A ground-state bootstrap for a spin-½ chain with XIZ, ZIX, XZ, ZX and X terms

Each site n ∈ ℤ has a spin ½, with Pauli matrices Xₙ, Yₙ, Zₙ, and

H = Σₙ [XₙZₙ₊₂ + ZₙXₙ₊₂ − 2 (XₙZₙ₊₁ + ZₙXₙ₊₁) + 2 Xₙ].

Without a trial state, bound ⟨Xₙ⟩ and the energy per site, e, in every translation-invariant ground state.

Bounds are rounded outwards (lower ones down, upper ones up). Widths and percentages come from the printed bounds.

A ground state is stationary and no local operator A can lower its energy, so ⟨[H, A]⟩ = 0 and ⟨A†[H, A]⟩ ≥ 0. Here

[H, Xₙ] = 2i(−2Xₙ₋₁Yₙ − 2YₙXₙ₊₁ + Xₙ₋₂Yₙ + YₙXₙ₊₂),
[H, Yₙ] = 2i(2Zₙ + 2Xₙ₋₁Xₙ − 2Zₙ₋₁Zₙ + 2XₙXₙ₊₁ − 2ZₙZₙ₊₁ − Xₙ₋₂Xₙ + Zₙ₋₂Zₙ − XₙXₙ₊₂ + ZₙZₙ₊₂),
[H, Zₙ] = 2i(−2Yₙ + 2Zₙ₋₁Yₙ + 2YₙZₙ₊₁ − Zₙ₋₂Yₙ − YₙZₙ₊₂).

A semidefinite program over locally translation-invariant density matrices on four spins gives only ⟨Xₙ⟩ ≥ −1. Each line adds one equation, or the real part of one inequality, rescaled and with its strings translated to the origin. It was picked for its gain and brevity, from up to 12 violated ones tried at that step. Its value at the previous optimum and the program's new bound follow. Any last steps that gained almost nothing are left out.
- A = X₁Y₂: ⟨2X₁ + 2X₁Z₂ + X₁X₂X₃ − 2X₁Y₂Y₃ − 2X₁Z₂Z₃ + Y₁Y₂X₃ + Z₁X₂Z₃ − X₁X₂X₄ + X₁Z₂Z₄ + X₁Y₃Y₄⟩ = 0 (was −2.00), and now ⟨Xₙ⟩ ≥ −0.824.
- A = 2X₂ + iX₁Y₂: ⟨2X₁ − 4X₁X₂ − 14X₁Z₂ − 10Z₁X₂ + 8X₁X₃ + 7X₁Z₃ + 7Z₁X₃ − 4X₁X₄⟩ ≤ −8 (was −1.06), and now ⟨Xₙ⟩ ≥ −0.729.
- A = Z₁Y₂: ⟨2Z₁ + 2Y₁Y₂ − 2Z₁Z₂ + X₁Z₂X₃ + Y₁Y₂Z₃ − 2Z₁X₂X₃ − 2Z₁Y₂Y₃ + Z₁Z₂Z₃ + Z₁X₂X₄ − Z₁Z₂Z₄ + Z₁Y₃Y₄⟩ = 0 (was −0.93), and now ⟨Xₙ⟩ ≥ −0.706.

Starting afresh from ⟨Xₙ⟩ ≤ 1:
- A = Y₁Z₂ + Z₁Y₂: ⟨8X₁ − 3X₁Z₂ − 3Z₁X₂ + X₁Z₃ + Z₁X₃ + X₁Z₄ + Z₁X₄⟩ ≤ 0 (was 8.00), and now ⟨Xₙ⟩ ≤ 0.432.
- A = X₁X₂ − 2Y₁Y₂ + 2Z₁Z₂: ⟨32X₁ − 8X₁Z₂ − 8Z₁X₂ + X₁Z₃ + Z₁X₃ + 6X₁Z₄ + 6Z₁X₄⟩ ≤ 0 (was 3.80), and now ⟨Xₙ⟩ ≤ 0.380.
- A = Y₁ + Y₂ + 2iZ₁Z₂: ⟨5X₁ − 4Z₁ − 7X₁Z₂ + 4Y₁Y₂ − 7Z₁X₂ − 2Z₁Z₂ + 3X₁Z₃ + 3Z₁X₃ + 4Z₁Z₃ − 2Z₁Z₄⟩ ≤ −4 (was −1.46), and now ⟨Xₙ⟩ ≤ 0.355.
- A = Y₁Z₂: ⟨2Z₁ + 2Y₁Y₂ − 2Z₁Z₂ − 2X₁X₂Z₃ + X₁Z₂X₃ − 2Y₁Y₂Z₃ + Z₁Y₂Y₃ + Z₁Z₂Z₃ + Y₁Y₂Z₄ + X₁X₃Z₄ − Z₁Z₃Z₄⟩ = 0 (was 1.21), and now ⟨Xₙ⟩ ≤ 0.330.

Starting afresh from e ≤ 3.742:
- A = Y₁ + 2iZ₁Z₂: ⟨9X₁ − 4Z₁ − 10X₁Z₂ + 4Y₁Y₂ − 10Z₁X₂ − 2Z₁Z₂ + 5X₁Z₃ + 5Z₁X₃ + 4Z₁Z₃ − 2Z₁Z₄⟩ ≤ −4 (was 23.67), and now e ≤ 0.521.
- A = Y₁Z₂: ⟨2Z₁ + 2Y₁Y₂ − 2Z₁Z₂ − 2X₁X₂Z₃ + X₁Z₂X₃ − 2Y₁Y₂Z₃ + Z₁Y₂Y₃ + Z₁Z₂Z₃ + Y₁Y₂Z₄ + X₁X₃Z₄ − Z₁Z₃Z₄⟩ = 0 (was −2.31), and now e ≤ 0.309.
- A = X₂ + iX₁Y₂ − iY₁Z₂: ⟨6X₁ + 4Z₁ − 14X₁Z₂ − 4Y₁Y₂ − 2Z₁X₂ + 2Z₁Z₂ + 7X₁Z₃ + 7Z₁X₃ − 4Z₁Z₃ + 2Z₁Z₄⟩ ≤ −4 (was 6.68), and now e ≤ 0.010.

The state may be averaged over complex conjugation and over the Pauli strings that commute with H, which settles many equations. With the remaining ones that fit the window (for single strings A within it), and the inequalities of all A on k adjacent spins, the bounds are as follows. Widths are those of e, relative to the estimate |e| ≈ 3.51097 from the trial state below.

spins | k | equations | ⟨Xₙ⟩ | e | width / |e| | time
3 | 1 | 1 | −0.867 to 0.596 | −3.773 to 0.001 | 107% | 0.04 s
4 | 2 | 5 | −0.671 to −0.089 | −3.742 to −2.425 | 38% | 0.1 s
5 | 3 | 22 | −0.578 to −0.224 | −3.6004 to −3.157 | 13% | 2 s
6 | 3 | 94 | −0.525 to −0.255 | −3.589 to −3.231 | 10% | 27 s

A matrix-product state of bond dimension 32 has ⟨Xₙ⟩ = −0.2972 and proves e ≤ −3.51097. On five spins:

conditions | ⟨Xₙ⟩
equations only | −0.726 to 0.726
equations, k = 1 | −0.702 to 0.266
equations, k = 2 | −0.625 to −0.123
equations, k = 3 | −0.578 to −0.224
e ≤ −3.51097 only | −0.539 to −0.145
equations, k = 3, e ≤ −3.51097 | −0.412 to −0.235

On five spins positivity alone gives e ≥ −3.6159, and commutators raise that to −3.6004, closing about 15% of its gap to −3.51097. Without a trial state, the best bounds are −0.525 ≤ ⟨Xₙ⟩ ≤ −0.255 and −3.589 ≤ e ≤ −3.231. They come from the first table's row for six spins. The programs' certificates are not printed.